Stability against breakup of d K⁺ K⁻ K⁻

Four point charges move in continuous three-dimensional space, with H = Σ pᵢ²/2mᵢ + Σᵢ<ⱼ qᵢqⱼ/rᵢⱼ and ħ = 1. Particles 1 to 4 are d, K⁺, K⁻, K⁻, with charges +1, +1, −1, −1 and masses 17.75, 4.672, 4.672, 4.672 in muon masses, so that energies are in muonic hartree. Only Coulomb forces act, and nothing decays. E is the bottom of the spectrum, at zero total momentum, with identical particles symmetric in space. Labels such as 13 name groups of particles. Is there a bound state, and by how much?

All bounds are rounded outwards (lower ones down, upper ones up), with T and the required −V rounded up. Percentages come from the printed numbers and, except the first trial function's, are rounded down.

By the HVZ theorem the continuum starts at the lowest breakup into two fragments. A trial energy proves binding only against lower bounds on those. A fragment with no attraction counts as 0, and a pair with attraction −g/r and ν = 1/mᵢ + 1/mⱼ has −g²/(2ν). Triples are bounded below by a verified local energy (Barta) or by their pairs. Upper bounds come from Gaussians or from their own breakups. Rounded outwards:
13 (d K⁻), 14: g = 1, ν = 1/17.75 + 1/4.672, energy [−1.8493, −1.8492]
23 (K⁺ K⁻), 24: g = 1, ν = 1/4.672 + 1/4.672, energy −1.168
123 (d K⁺ K⁻), 124: [−1.8524, −1.8492], not shown to be below its pair 13
134 (d K⁻ K⁻): [−1.9461, −1.9352], at least 4.6% below its pair 13
234 (K⁺ K⁻ K⁻): [−1.2309, −1.2240], at least 4.7% below its pair 23

The breakups, up to symmetry, are:
fragments | their charges | energy
13 + 24 | 0, 0 | [−3.0173, −3.0172]
134 + 2 | −1, +1 | [−1.9461, −1.9352]
123 + 4 | +1, −1 | [−1.8524, −1.8492]
234 + 1 | −1, +1 | [−1.2309, −1.2240]
12 + 34 | +2, −2 | 0
The lowest is 13 + 24.

A first trial function is exp(−Σ aᵢⱼrᵢⱼ²), with a₁₃ = a₁₄ = 1.7, a₂₃ = a₂₄ = 0.63 and the rest zero. Its kinetic energy is (3/2)Σaν ≈ (3/2)(2 × 1.7 × 0.2704 + 2 × 0.63 × 0.4281) ≈ 2.19. Each ⟨1/r⟩ is √(8/(πΩ)), where Ω is the pair's resistance in a network of conductances aᵢⱼ: Ω₁₂ = 1.088, Ω₁₃ = Ω₁₄ = 0.5087, Ω₂₃ = Ω₂₄ = 1.008, Ω₃₄ = 0.8584. The potential energy is 1.530 − 2 × 2.237 − 2 × 1.589 + 1.722 ≈ −4.40. The total, about −2.21, is 27% short of −3.0173.

Sums of such Gaussians, symmetrized and with every aᵢⱼ locally optimized as a random search adds terms, under a growing cap on their widths, give in ball arithmetic the upper bounds U. Margins are relative, and rounded down.
Gaussians | U | margin below −3.0173 | seconds
1 | −2.57 | −14.9% | 0.04
3 | −2.94 | −2.57% | 0.2
8 | −3.07 | 1.74% | 0.5
20 | −3.1215 | 3.45% | 2.1
60 | −3.1311 | 3.77% | 6.0
200 | −3.1319 | 3.79% | 24

U first passes −3.0173 with eight Gaussians. The system is bound, by at least 0.114. A separate splitting of H into triples gives E ≥ −3.557, so the binding energy is at most 0.540.

In the last trial state (⟨1/r⟩ is rounded so as to raise the energy, and ⟨r⟩ is uncertified):
pairs | qᵢqⱼ | ⟨1/r⟩ | ⟨r⟩ | ⟨r⟩ of the pair alone
12 | +1 | 1.3569 | 0.959 | –
13, 14 | −1 | 2.6560 | 0.648 | 0.406
23, 24 | −1 | 1.8448 | 0.826 | 0.642
34 | +1 | 1.3810 | 0.965 | –
Its potential energy is thus V ≤ −6.2637, and its kinetic energy is found to be T ≤ 7.4912/m₁ + 2.8803/m₂ + 4.8904/m₃ + 4.8904/m₄. For other masses the same state, best dilated, gives E ≤ −V²/(4T). That proves binding if it's below each breakup whose fragments don't have opposite charges, since a 1/r tail binds any that do. For example:
change | T | E ≤ | those breakups ≥ | verdict
m₁ × 0.8 | 3.2376 | −3.029 | −2.926 (13 + 24) | bound
m₁ × 1.25 | 3.0477 | −3.218 | −3.098 (13 + 24) | bound
m₂ × 0.8 | 3.2862 | −2.984 | −2.888 (13 + 24) | bound
m₂ × 1.25 | 3.0088 | −3.259 | −3.148 (13 + 24) | bound
m₃ × 0.8 | 3.3938 | −2.890 | −2.888 (14 + 23) | bound
m₃ × 1.25 | 2.9227 | −3.355 | −3.366 (13 + 24) | undecided
m₃ and m₄ × 0.8 | 3.6555 | −2.683 | −2.582 (13 + 24) | bound
m₃ and m₄ × 1.25 | 2.7134 | −3.614 | −3.495 (13 + 24) | bound
At the original masses it's enough that −V ≥ 6.1484 > √(4 × 3.1321 × 3.0173). The repulsions add up to at most 2.738 and can only raise thresholds, so they could all be 4.2% stronger.

Suppose that only one level of the trial state's symmetry lay below ρ = −3.0173, which isn't proved. With the state's variance of 0.207 and ρ − U ≥ 0.114, Temple's inequality would give E ≥ −3.131970 − 0.207/0.114 ≥ −4.95, no better than −3.557. A further calculation, which weights the residual by the inverse kinetic energy (Lehmann and Goerisch), would give −3.13362. Without the hypothesis, this shows only that some level lies between that value and ρ.